Delsarte–Yudin bounds for 54 particles on the sphere S³ with the double-Gaussian potential exp(−1.5r²) − 0.5 exp(−4.5r²)

N = 54 classical particles lie on the unit sphere in ℝ⁴, and r is the chord between two. The energy E sums exp(−1.5r²) − 0.5 exp(−4.5r²) over all 1431 pairs, and E₀ is its minimum. Particles may coincide.

Bounds are rounded outwards (lower ones down, upper ones up). Gaps and the slack on the trial come from the printed bounds, and shares of the slack are rounded so that they add up.

Write exp(−1.5r²) − 0.5 exp(−4.5r²) as f(t), with t = x·y = 1 − r²/2. The zonal polynomials of S³ are P₁ = t, P₂ = (4t² − 1)/3, P₃ = 2t³ − t, P₄ = (16t⁴ − 12t² + 1)/5, P₅ = (16t⁵ − 16t³ + 3t)/3, … By the addition theorem, each structure factor S_k = 1 + (1/27) Σ_pairs P_k(t) is a sum of squares. For h = Σ c_k P_k,
E = 1458 c₀ − 27 h(1) + Σ_pairs (f − h) + 27 Σ_(k≥1) c_k S_k,
so E₀ ≥ 1458 c₀ − 27 h(1) if h ≤ f and c₁, c₂, … ≥ 0. Numerically f = 0.117 + 0.251 P₁ + 0.207 P₂ + 0.0779 P₃ − 0.0140 P₄ − 0.0446 P₅ − 0.0405 P₆ + … The negative P₄ term rules out h = f.

Linear programs find h, and interval arithmetic proves h ≤ f. The dual optimum (uncertified) gives a particle w partners at each contact point t, and its first negative S_k shows the least degree worth trying next.
degree | t (w) with w ≥ 0.01 | f(t) | lower bound | next S_k ≤ −0.002 (k ≤ 20) | seconds
1 | −0.019 (53) | 0.047 | 67.2 | S₂ = −17 | 0.05
2 | −1 (10.4), 0.221 (42.6) | 0.002, 0.096 | 111.3 | S₃ = −18 | 0.06
3 | −0.79 (11.8), 0.098 (36.4), 1 (4.8) | 0.005, 0.067, 0.5 | 131.48 | S₆ = −1.0 | 0.04
6 | −1 (0.69), −0.767 (11.3), 0.1 (36.2), 1 (4.8) | 0.002, 0.005, 0.067, 0.5 | 131.53 | – | 0.05

The best of 300 descents puts the particles on 12 sites, to within r = 0.02: 6 sites holding 5 and 6 sites holding 4. Between sites t runs from −0.825 to 0.311. Its S_k start 0.0084, 0.0086, 0.030, 4.4, 11, 4.2. Its verified energy gives 131.53 ≤ E₀ ≤ 133.82. Random positions average 167.54, so the correlation energy (the amount that the upper bound saves) is 33.72. Relative to the correlation energy, the gap is 198% at degree 1, 67% at 2, 6.9% at 3 and 6.8% at 6.

A short certificate is exactly
h = 0.09939 + 0.2035 P₁ + 0.1506 P₂ + 0.0465 P₃,
with h ≤ f proved on 10 subintervals. It has h(1) = 0.49999 against f(1) = 0.5, so E₀ ≥ 131.41. Its slack on the trial is 2.41. From unrounded values, the S_k supply 5.0% of that. The table shares out the rest, assigning the trial's pairs to the nearest local minimum of f − h.
t | P₁, P₂, P₃ | f | h | pairs | share of slack
−0.791 | −0.791, 0.501, −0.199 | 0.00464 | 0.00461 | 482 | 20.0%
0.098 | 0.098, −0.321, −0.096 | 0.06665 | 0.06659 | 853 | 74.9%
1 | 1, 1, 1 | 0.50000 | 0.49999 | 96 | 0.1%

The same h gives E₀ ≥ 0.049695N² − 0.249995N for every N.
N | lower | trial's sites × occupancy | upper
52 | 121.37 | 4×5 + 6×4 + 1×3 + 2×2 + 1×1 | 124.96
53 | 126.34 | 5×5 + 7×4 | 128.77
54 | 131.41 | 6×5 + 6×4 | 133.82
55 | 136.57 | 1×6 + 5×5 + 5×4 + 1×3 + 1×1 | 139.88
56 | 141.84 | 8×5 + 4×4 | 144.41

Must particles come close? If all pairs have r ≥ r₀, h ≤ f is only needed there, and degree 20 gives E ≥ 131.91 for r₀ = 0.05, E ≥ 132.99 for r₀ = 0.1 and E ≥ 136.97 for r₀ = 0.2. The last exceeds the upper bound, so every ground state has a pair with r < 0.2.